One electron in F₂C₂²⁹⁺, with neighbouring nuclei 1.65 bohr apart

Nuclei of charges 9, 6, 6 and 9 are fixed in that order on a line, 1.65 bohr apart. In atomic units and in the continuum, an electron has h = −∇²/2 − Σ Zₖ/rₖ. Bound its lowest level E.

Final and intermediate bounds are rounded outwards (lower ones down, upper ones up), with their coefficients rounded in the safe direction. Gaps come from the printed bounds.

1. The united atom. With kinetic shares 3/10, 1/5, 1/5, 3/10, h is an average of atoms of charge 30, so E ≥ −30²/2 = −450.

2. A ball around each nucleus. For any vector field F, −∇² ≥ div F − F². Take F outward, of size Z(1 − x²) with x = r/a, in disjoint balls of radius a, and zero outside. In a ball that leaves the potential −W, with W ≤ Z²(1 − x²)²/2 + 2Zx/a + Σ Zₖ/(dₖ − ax), summed over the other nuclei at distances dₖ. That sum is convex, so it lies below its chord. The resulting quartic is convex for x ≥ 0.6, and below that x² − x⁴/2 ≥ 0.82x². Outside the balls the attraction is harmonic, so it peaks on a surface, where it's below W. Hence E ≥ −max W.
Nuclei 1 and 4, a = 0.99: the chord runs from 6/1.65 + 6/3.3 + 9/4.95 ≤ 7.273 to 6/0.66 + 6/2.31 + 9/3.96 ≤ 13.97, so
W ≤ 47.773 + 24.88x − 81x² + 81x⁴/2 ≤ max(47.773 + 24.88²/(4·66.42), 32.153) ≤ 50.11.
Nuclei 2 and 3, a = 0.66: the chord runs from 15/1.65 + 9/3.3 ≤ 11.82 to 15/0.99 + 9/2.64 ≤ 18.57, so
W ≤ 29.82 + 24.94x − 36x² + 18x⁴ ≤ max(29.82 + 24.94²/(4·29.52), 36.76) = 36.76.
So E ≥ −50.11.

3. A trial state. Put e^(−s) at nucleus 1, with s = 9r. Its kinetic energy is (1/2)·9², and its potential is 9·v(s), with v = 1/s − (1/s + 1)e^(−2s).
Charge 9 at the centre: v = 1.
Charge 6 at distance 1.65: s = 14.85 and v ≥ 0.067340.
Charge 6 at distance 3.3: s = 29.7 and v ≥ 0.033670.
Charge 9 at distance 4.95: s = 44.55 and v ≥ 0.022446.
So E ≤ (1/2)·9² − 9·(9 + 6·0.067340 + 6·0.033670 + 9·0.022446) ≤ −47.77.

Result: −50.11 ≤ E ≤ −47.77. Relative to the trial state's total binding, 47.77, the gaps are 842% (united atom) and 4.9% (balls). The nuclei repel by 144/1.65 + 108/3.3 + 81/4.95 ≥ 136.36, so the total is at least 86.25, above the −81/2 of separated nuclei.

Second case. Nuclei of charges 9, 6, 6 and 9 are fixed in that order on a line, 2 bohr apart.

1. The united atom. As in the last case.

2. A ball around each nucleus.
Nuclei 1 and 4, a = 1.2: the chord runs from 6/2 + 6/4 + 9/6 = 6 to 6/0.8 + 6/2.8 + 9/4.8 ≤ 11.52, so
W ≤ 46.5 + 20.52x − 81x² + 81x⁴/2 ≤ max(46.5 + 20.52²/(4·66.42), 26.52) ≤ 48.09.
Nuclei 2 and 3, a = 0.8: the chord runs from 15/2 + 9/4 = 9.75 to 15/1.2 + 9/3.2 ≤ 15.32, so
W ≤ 27.75 + 20.57x − 36x² + 18x⁴ ≤ max(27.75 + 20.57²/(4·29.52), 30.32) ≤ 31.34.
So E ≥ −48.09.

3. A trial state. Put e^(−s) at nucleus 1, with s = 9r. Its kinetic energy is (1/2)·9², and its potential is 9·v(s), with v = 1/s − (1/s + 1)e^(−2s).
Charge 9 at the centre: v = 1.
Charge 6 at distance 2: s = 18 and v ≥ 0.055555.
Charge 6 at distance 4: s = 36 and v ≥ 0.027777.
Charge 9 at distance 6: s = 54 and v ≥ 0.018518.
So E ≤ (1/2)·9² − 9·(9 + 6·0.055555 + 6·0.027777 + 9·0.018518) ≤ −46.49.

Result: −48.09 ≤ E ≤ −46.49. Relative to the trial state's total binding, 46.49, the gaps are 868% (united atom) and 3.4% (balls). The nuclei repel by 144/2 + 108/4 + 81/6 = 112.5, so the total is at least 64.41, above the −81/2 of separated nuclei.

Third case. Nuclei of charges 9, 6, 6 and 9 are fixed in that order on a line, 3 bohr apart.

1. The united atom. As in the last case.

2. A ball around each nucleus.
Nuclei 1 and 4, a = 1.8: the chord runs from 6/3 + 6/6 + 9/9 = 4 to 6/1.2 + 6/4.2 + 9/7.2 ≤ 7.679, so
W ≤ 44.5 + 13.68x − 81x² + 81x⁴/2 ≤ max(44.5 + 13.68²/(4·66.42), 17.68) ≤ 45.21.
Nuclei 2 and 3, a = 1.2: the chord runs from 15/3 + 9/6 = 6.5 to 15/1.8 + 9/4.8 ≤ 10.21, so
W ≤ 24.5 + 13.71x − 36x² + 18x⁴ ≤ max(24.5 + 13.71²/(4·29.52), 20.21) ≤ 26.10.
So E ≥ −45.21.

3. A trial state. Put e^(−s) at nucleus 1, with s = 9r. Its kinetic energy is (1/2)·9², and its potential is 9·v(s), with v = 1/s − (1/s + 1)e^(−2s).
Charge 9 at the centre: v = 1.
Charge 6 at distance 3: s = 27 and v ≥ 0.037037.
Charge 6 at distance 6: s = 54 and v ≥ 0.018518.
Charge 9 at distance 9: s = 81 and v ≥ 0.012345.
So E ≤ (1/2)·9² − 9·(9 + 6·0.037037 + 6·0.018518 + 9·0.012345) ≤ −44.49.

Result: −45.21 ≤ E ≤ −44.49. Relative to the trial state's total binding, 44.49, the gaps are 911% (united atom) and 1.6% (balls). The nuclei repel by 144/3 + 108/6 + 81/9 = 75, so the total is at least 29.79, above the −81/2 of separated nuclei.